From DQ towards DQG, one inequality at a time: MgAlH with Al–H at 2.9 Å, (4e, 4o)

The model geometry is Cs, with these bond lengths in Å: Mg–Al 2.92; Al–H 1.69. Angle: H–Al–Mg 68°. From there Al–H is set to 2.9 Å, the pieces moving rigidly. H is the Coulomb Hamiltonian of 4 electrons in the 4 natural orbitals of a ¹A′ CASSCF/cc-pVDZ solution, with 11 inner orbitals (9 a′, 2 a″) kept full. This finite model is defined by its integrals in double precision, and its lower bounds say nothing about the continuum.

Orbitals (Cs labels; main atomic weights):
1 (a′): Al 3s
2 (a′): σ(Al–H); H 1s 60%, Al 3p 32%
3 (a′): σ*(Al–H); Al 3p 52%, H 1s 37%
4 (a″): Al 3pπ

The determinant Φ with occupations |2200⟩ lies at −441.9775 hartree. E is H's lowest singlet eigenvalue, in millihartree (mEh) from there, and −E will be called the correlation energy. Starting from the DQ lower bound, how much does each short violated inequality of type G buy?

Energy bounds are rounded outwards (lower ones down, upper ones up). The gaps and percentages that follow come from the printed numbers.

⟨H⟩ is linear in the one- and two-electron density matrices (the moments), so its minimum under conditions that every state obeys is a lower bound, here certified in interval arithmetic. The minimizing moments are called the optimum. With annihilators a, occupations n = a†a and their total N, ⟨B†B⟩ ≥ 0 for any linear combination B of monomials aa (D), a†a† (Q) or a†a (G). The moments are spin-invariant, and obey the sum rules ⟨X(N − 4)⟩ = ⟨XS_z⟩ = 0 for X = 1 or a†a.

Full CI (12 ¹A′ functions) gives a state Ψ with the leading weights |2200⟩ 0.895, |2020⟩ 0.070, |0202⟩ 0.023, |1102⟩ 0.0063, |0022⟩ 0.0022, |1120⟩ 0.0022 and occupations 1.939, 1.847, 0.150, 0.064. Ψ proves E ≤ −50.909 and is numerically exact, so a lower bound's gap to that is its own slack. DQ gives E ≥ −58.49, a gap of 15% of the correlation energy, and DQG gives E ≥ −51.464 (1.1%, in 0.02 s). Each step below finds a few monomials that expose a violation in the last optimum, imposes the condition on all their combinations (a small block of its matrix), and minimizes again. Progress is given as a share of the way from DQ to DQG. Moments are uncertified, and those of the DQ optimum include the occupations 1.907, 1.880, 0.118, 0.095.

Step 1. The optimum violates G on orbital 3 [σ*(Al–H)]. For B = a†₃↑a₃↓, B†B = (1−n₃↑)n₃↓ = n₃↓ − n₃↑n₃↓ has the rounded mean 0.000 in Ψ, but −0.023 in that optimum. Then E ≥ −55.23, up by 3.26, and 46% of the way.

Step 2. The optimum violates G on orbital 1 [Al 3s]. For B = a†₁↑a₁↓, B†B = (1−n₁↑)n₁↓ = n₁↓ − n₁↑n₁↓ has the mean 0.004 in Ψ, but −0.011 in that optimum. Then E ≥ −54.29, up by 0.94, and 60% of the way.

Step 3. The optimum violates G on orbitals 1 [Al 3s] and 2 [σ(Al–H)]. Take B₁ = a†₁↑a₂↓ and B₂ = a†₁↑a₁↓.
rounded mean of | Ψ | after step 2
B₁†B₁ = (1−n₁↑)n₂↓ = n₂↓ − n₁↑n₂↓ | 0.0239 | 0.0213
B₂†B₂ = (1−n₁↑)n₁↓ = n₁↓ − n₁↑n₁↓ | 0.0043 | 0.0000
B₁†B₂ = (1 − n₁↑)a†₂↓a₁↓ | 0.0076 | 0.0092
In the last column B₂ has a mean square of about zero, which by Cauchy–Schwarz leaves no room for such a cross term. For B = B₁ − 2B₂, ⟨B†B⟩ = 0.0213 + 4×0.0000 − 4×0.0092 = −0.0155, against 0.0107 in Ψ. Then E ≥ −53.87, up by 0.42, and 66% of the way.

Step 4. The optimum violates G on orbitals 1 [Al 3s], 2 [σ(Al–H)] and 3 [σ*(Al–H)]. Take B₁ = a†₃↑a₂↓, B₂ = a†₂↑a₃↓ and B₃ = a†₁↑a₁↓.
rounded mean of | Ψ | after step 3
B₁†B₁ = n₂↓(1−n₃↑) = n₂↓ − n₂↓n₃↑ | 0.9215 | 0.9151
B₂†B₂ = (1−n₂↑)n₃↓ = n₃↓ − n₂↑n₃↓ | 0.0730 | 0.0777
B₃†B₃ = (1−n₁↑)n₁↓ = n₁↓ − n₁↑n₁↓ | 0.0043 | 0.0012
B₁†B₂ = a†₂↓a₃↑a†₂↑a₃↓ = −a†₂↑a†₂↓a₃↓a₃↑ | 0.2569 | 0.2588
B₁†B₃ = a†₂↓a₃↑a†₁↑a₁↓ = a†₁↑a†₂↓a₃↑a₁↓ | 0.0006 | 0.0111
B₂†B₃ = a†₃↓a₂↑a†₁↑a₁↓ = a†₁↑a†₃↓a₂↑a₁↓ | 0.0006 | 0.0111
For B = B₁ − 3B₂ + 4B₃, the last column gives ⟨B†B⟩ = 0.9151 + 9×0.0777 + 16×0.0012 − 6×0.2588 + 8×0.0111 − 24×0.0111 = −0.0968, against 0.0963 in Ψ. Then E ≥ −53.66, up by 0.21, and 69% of the way.

Step 5. The optimum violates G on orbitals 1 [Al 3s], 2 [σ(Al–H)] and 3 [σ*(Al–H)]. Take B₁ = a†₁↑a₂↓ and B₂ = a†₃↑a₃↓.
rounded mean of | Ψ | after step 4
B₁†B₁ = (1−n₁↑)n₂↓ = n₂↓ − n₁↑n₂↓ | 0.024 | 0.022
B₂†B₂ = (1−n₃↑)n₃↓ = n₃↓ − n₃↑n₃↓ | 0.000 | 0.000
B₁†B₂ = a†₂↓a₁↑a†₃↑a₃↓ = a†₂↓a†₃↑a₃↓a₁↑ | 0.000 | −0.010
In the last column B₂ has a mean square of about zero, which by Cauchy–Schwarz leaves no room for such a cross term. For B = B₁ + 2B₂, ⟨B†B⟩ = 0.022 + 4×0.000 − 4×0.010 = −0.018, against 0.024 in Ψ. Then E ≥ −53.43, up by 0.23, and 72% of the way.

Step 6. The optimum violates G on orbitals 1 [Al 3s], 3 [σ*(Al–H)] and 4 [Al 3pπ]. Take B₁ = a†₄↑a₁↓, B₂ = a†₁↑a₄↓ and B₃ = a†₃↑a₄↓.
rounded mean of | Ψ | after step 5
B₁†B₁ = n₁↓(1−n₄↑) = n₁↓ − n₁↓n₄↑ | 0.966 | 0.950
B₂†B₂ = (1−n₁↑)n₄↓ = n₄↓ − n₁↑n₄↓ | 0.028 | 0.031
B₃†B₃ = (1−n₃↑)n₄↓ = n₄↓ − n₃↑n₄↓ | 0.030 | 0.022
B₁†B₂ = a†₁↓a₄↑a†₁↑a₄↓ = −a†₁↑a†₁↓a₄↓a₄↑ | 0.156 | 0.167
B₁†B₃ = a†₁↓a₄↑a†₃↑a₄↓ = a†₁↓a†₃↑a₄↓a₄↑ | −0.003 | 0.004
B₂†B₃ = −n₄↓a†₃↑a₁↑ | 0.000 | −0.013
For B = B₁ − 5B₂ − 3B₃, the last column gives ⟨B†B⟩ = 0.950 + 25×0.031 + 9×0.022 − 10×0.167 − 6×0.004 − 30×0.013 = −0.161, against 0.394 in Ψ. Then E ≥ −53.34, up by 0.09, and 73% of the way.

Step 7. The optimum violates G on orbitals 1 [Al 3s] and 2 [σ(Al–H)]. Take B₁ = a†₂↑a₁↓, B₂ = a†₁↑a₂↓ and B₃ = a†₁↑a₁↓.
rounded mean of | Ψ | after step 6
B₁†B₁ = n₁↓(1−n₂↑) = n₁↓ − n₁↓n₂↑ | 0.0702 | 0.0725
B₂†B₂ = (1−n₁↑)n₂↓ = n₂↓ − n₁↑n₂↓ | 0.0239 | 0.0207
B₃†B₃ = (1−n₁↑)n₁↓ = n₁↓ − n₁↑n₁↓ | 0.0043 | 0.0024
B₁†B₂ = a†₁↓a₂↑a†₁↑a₂↓ = −a†₁↑a†₁↓a₂↓a₂↑ | −0.0104 | −0.0160
B₁†B₃ = −n₁↓a†₁↑a₂↑ | 0.0076 | 0.0113
B₂†B₃ = (1 − n₁↑)a†₂↓a₁↓ | 0.0076 | 0.0070
For B = B₁ + B₂ − 3B₃, the last column gives ⟨B†B⟩ = 0.0725 + 0.0207 + 9×0.0024 − 2×0.0160 − 6×0.0113 − 6×0.0070 = −0.0270, against 0.0208 in Ψ. Then E ≥ −53.01, up by 0.33, and 78% of the way.

Step 8. The optimum violates G on orbitals 3 [σ*(Al–H)] and 4 [Al 3pπ]. Take B₁ = a†₄↑a₄↓ and B₂ = a†₃↑a₃↓.
rounded mean of | Ψ | after step 7
B₁†B₁ = (1−n₄↑)n₄↓ = n₄↓ − n₄↑n₄↓ | 0.0000 | 0.0097
B₂†B₂ = (1−n₃↑)n₃↓ = n₃↓ − n₃↑n₃↓ | 0.0001 | 0.0025
B₁†B₂ = a†₄↓a₄↑a†₃↑a₃↓ = a†₃↑a†₄↓a₄↑a₃↓ | 0.0000 | −0.0091
In the last column the cross term's size exceeds the Cauchy–Schwarz limit √(0.0097×0.0025) = 0.0049. For B = B₁ + B₂, ⟨B†B⟩ = 0.0097 + 0.0025 − 2×0.0091 = −0.0060, against 0.0001 in Ψ. Then E ≥ −52.95, up by 0.06, and 79% of the way.

Step 9. The optimum violates G on orbitals 1 [Al 3s], 2 [σ(Al–H)], 3 [σ*(Al–H)] and 4 [Al 3pπ]. Take B₁ = a†₁↑a₂↓, B₂ = a†₄↑a₄↓ and B₃ = a†₃↑a₃↓.
rounded mean of | Ψ | after step 8
B₁†B₁ = (1−n₁↑)n₂↓ = n₂↓ − n₁↑n₂↓ | 0.0239 | 0.0199
B₂†B₂ = (1−n₄↑)n₄↓ = n₄↓ − n₄↑n₄↓ | 0.0000 | 0.0101
B₃†B₃ = (1−n₃↑)n₃↓ = n₃↓ − n₃↑n₃↓ | 0.0001 | 0.0029
B₁†B₂ = a†₂↓a₁↑a†₄↑a₄↓ = a†₂↓a†₄↑a₄↓a₁↑ | 0.0000 | −0.0028
B₁†B₃ = a†₂↓a₁↑a†₃↑a₃↓ = a†₂↓a†₃↑a₃↓a₁↑ | 0.0000 | −0.0076
B₂†B₃ = a†₄↓a₄↑a†₃↑a₃↓ = a†₃↑a†₄↓a₄↑a₃↓ | 0.0000 | −0.0054
For B = B₁ + B₂ + 2B₃, the last column gives ⟨B†B⟩ = 0.0199 + 0.0101 + 4×0.0029 − 2×0.0028 − 4×0.0076 − 4×0.0054 = −0.0160, against 0.0243 in Ψ. Then E ≥ −52.85, up by 0.10, and 80% of the way.

At step 9, withdrawing the block of step 1, 2, 3, 4, 5, 6, 7, 8 or 9 would cost under 0.01, under 0.01, under 0.01, 0.31, under 0.01, 0.08, 0.48, under 0.01 or 0.10 mEh. After step 9 the search finds nothing more to add. After step 9, the whole matrix still has an eigenvalue of −0.023 in G.